Four-photon Rabi model with a Kerr term: can a converged truncation be trusted?

A doublet (σz = ±1, σ₊ = σ₋† = |↑⟩⟨↓|) couples to an untruncated oscillator a. In units of a's quantum,
H = a†a + 1.5σz + 0.0036a†²a² + 0.002(a⁴ + a†⁴)(σ₊ + σ₋).
Among the states that H connects to |1,↓⟩ (one quantum), the lowest level seems to settle when a few are kept. Is that plateau the sector's ground energy?

Bounds are rounded outwards (lower ones down, upper ones up).

a⁴σ₊ annihilates |1,↓⟩, and a†⁴σ₊ and a†⁴σ₋ alternately generate |1,↓⟩, |5,↑⟩, |9,↓⟩, |13,↑⟩, |17,↓⟩, …. In this chain d(n) = ⟨n|H|n⟩ and β(n) = ⟨n−1|H|n⟩², counting sites from 0.
|8j+1,↓⟩: d(2j) = (8j+1) − 1.5 + 0.0036(8j+1)(8j) = 0.2304j² + 8.0288j − 0.5, β(2j) = 0.000004(8j+1)(8j)(8j−1)(8j−2).
|8j+5,↑⟩: d(2j+1) = (8j+5) + 1.5 + 0.0036(8j+5)(8j+4) = 0.2304j² + 8.2592j + 6.572, β(2j+1) = 0.000004(8j+5)(8j+4)(8j+3)(8j+2).
Thus d = −0.5, 6.572, 7.7592, 15.0616, 16.4792, 24.012, 25.66, 33.4232, … and β = 0, 0.00048, 0.012096, 0.06864, 0.22848, 0.57456, 1.2144, 2.280096, ….

Cut after sites 1, 2, 3, 4, 6 and 8, the chain gives the upper bounds −0.50006787, −0.50006788, −0.50006788, −0.50006788, −0.50006788 and −0.50006788.

Further along, a flat wave of alternating sign has about this energy:
n | (d(n) + d(n+1))/2 | β(n+1) | β(n+2) | mean d minus both √β
2 | 11.4104 | 0.06864 | 0.22848 | 10.7
10 | 49.516 | 14.30352 | 20.340096 | 41.2
40 | 258.076 | 2858.18544 | 3148.332096 | 149
200 | 3121.436 | 1667254.25328 | 1700702.892096 | 526
1000 | 61675.036 | 1027588546.46448 | 1031701466.412096 | −2501
4000 | 937891.036 | 262373448713.85648 | 262635863145.612096 | −86813

Far out, d grows as 0.2304j² and √β as 0.128j². Put the amplitudes 1, −1, … on the 20 sites from n = 2j, which have 19 links between them. The energy is (Σd − 2Σ√β)/20:
j | Σd | Σ√β ≥ | energy ≤
100 | 67440.208 | 26799.08 | 692.2
500 | 1255101.008 | 620085.48 | 746.6
1000 | 4813277.008 | 2456093.48 | −4945.4
2000 | 18841629.008 | 9776109.48 | −35529.4
10000 | 462844445.008 | 243440237.48 | −1201801.4
Its leading term is (0.2304 − 38·0.128/20)j² ≈ −0.0128j², which tends to −∞. So H has no lower bound in this sector, and −0.50006788 is not a ground-state energy.

Longer cuts give −0.50006788 after site 420, −198.33 after site 700 and −6474 after site 1400.